Spectral gap of a quantum graph with twelve vertices and twelve wires

The wires are AC, BD, BI, CE, DF, FG, FK of length 1; AB, AH, CJ, DG, GL of length 2. The Hamiltonian is −d²/dx², with ψ continuous and outgoing slopes that add up to zero at each vertex, so λ₁ = 0. Bound the gap λ₂. Then enclose the next levels.

Bounds are rounded outwards (lower ones down, upper ones up). Percentages and ratios come from the printed bounds.

Cutting AB, AC, AH, BD, BI, CE, CJ, FK or GL disconnects the graph, so rearrangement compares it only with an interval of the same length 17 (Nicaise): λ₂ ≥ π²/289 ≥ 0.0341.

From above, take ψ linear on each wire, with A = 6, B = −1, C = 8, D = −5, E = 8, F = −6, G = −7, H = 7, I = −1, J = 9, K = −6, L = −8.

wire | ℓ | ∫ψ′² | ∫ψ | ∫ψ²
AB | 2 | 49/2 | 5 | 62/3
AC | 1 | 4 | 7 | 148/3
AH | 2 | 1/2 | 13 | 254/3
BD | 1 | 16 | −3 | 31/3
BI | 1 | 0 | −1 | 1
CE | 1 | 0 | 8 | 64
CJ | 2 | 1/2 | 17 | 434/3
DF | 1 | 1 | −11/2 | 91/3
DG | 2 | 2 | −12 | 218/3
FG | 1 | 1 | −13/2 | 127/3
FK | 1 | 0 | −6 | 36
GL | 2 | 1/2 | −15 | 338/3
all | 17 | 50 | 1 | 2006/3

With its mean removed, λ₂ ≤ 50/(2006/3 − 1²/17) = 2550/34099 ≤ 0.07479.

On all such functions, ∫ψ′² − 0.072∫ψ² has the diagonal (1.88, 2.404, 2.404, 2.404, 0.976, 2.928, 1.88, 0.452, 0.976, 0.452, 0.976, 0.452) and the off-diagonals −1.012 for ℓ = 1 and −0.524 for ℓ = 2. Of its pivots 1.88, 2.26, 1.82, 1.94, 0.412, 2.40, 1.05, 0.168, 0.132, −1.01, 0.316, 0.013, one is negative, so these functions' gap exceeds 0.072. The rest of a general ψ vanishes at the vertices, adds its energy without a cross term, and costs at least π²/4. By Cauchy–Schwarz, 1/λ₂ ≤ 1/0.072 + 4/π², so λ₂ ≥ 0.06995. Dividing the wires into equal elements, the same two arguments give:

length | nodes | lower | upper | width/upper | time
1 | 17 | 0.07194 | 0.07248 | 0.75% | 1 ms
1/2 | 34 | 0.07201 | 0.07215 | 0.19% | 2 ms
1/4 | 68 | 0.072035 | 0.072069 | 0.047% | 3 ms
1/8 | 136 | 0.0720400 | 0.0720483 | 0.012% | 10 ms

On a wire of length ℓ, a solution of energy k² is fixed by its end values, which allows an exact count. The number of levels below k² is Σ⌊kℓ/π⌋ plus the number of negative Gaussian pivots of the vertex matrix with diagonal Σ cot kℓ and off-diagonals −1/sin kℓ.

Here every kℓ is below π, so only the pivots count.

k | pivots, A to L | count
0.2684 | 7.00, 8.41, 6.79, 7.23, 1.53, 8.93, 3.89, 0.614, 0.463, −4.17, 1.15, 0.00012 | 1
0.26841 | 7.00, 8.41, 6.79, 7.23, 1.53, 8.93, 3.89, 0.614, 0.463, −4.18, 1.15, −9.5×10⁻⁵ | 2

The count alone gives 0.0720385 ≤ λ₂ ≤ 0.0720440, and its lower bound is 2.1 times the first one. The elements' best lower bound is sharper, so in all 0.0720400 ≤ λ₂ ≤ 0.0720440.

The same count encloses the next levels, here beside Friedlander's lower bound (nπ/34)² and the levels ((n − 1)π/17)² of an interval, which are no bound in general.

n | Friedlander | interval | lower | upper
3 | 0.0768 | 0.137 | 0.3418 | 0.3419
4 | 0.136 | 0.307 | 0.4649 | 0.4650
5 | 0.213 | 0.546 | 0.7181 | 0.7182
6 | 0.307 | 0.854 | 1.097 | 1.098
7 | 0.418 | 1.23 | 1.422 | 1.423
8 | 0.546 | 1.67 | 1.756 | 1.758
9 | 0.691 | 2.19 | 2.467 | 2.468
10 | 0.853 | 2.77 | 3.297 | 3.299
11 | 1.03 | 3.42 | 3.798 | 3.799
12 | 1.22 | 4.13 | 4.385 | 4.386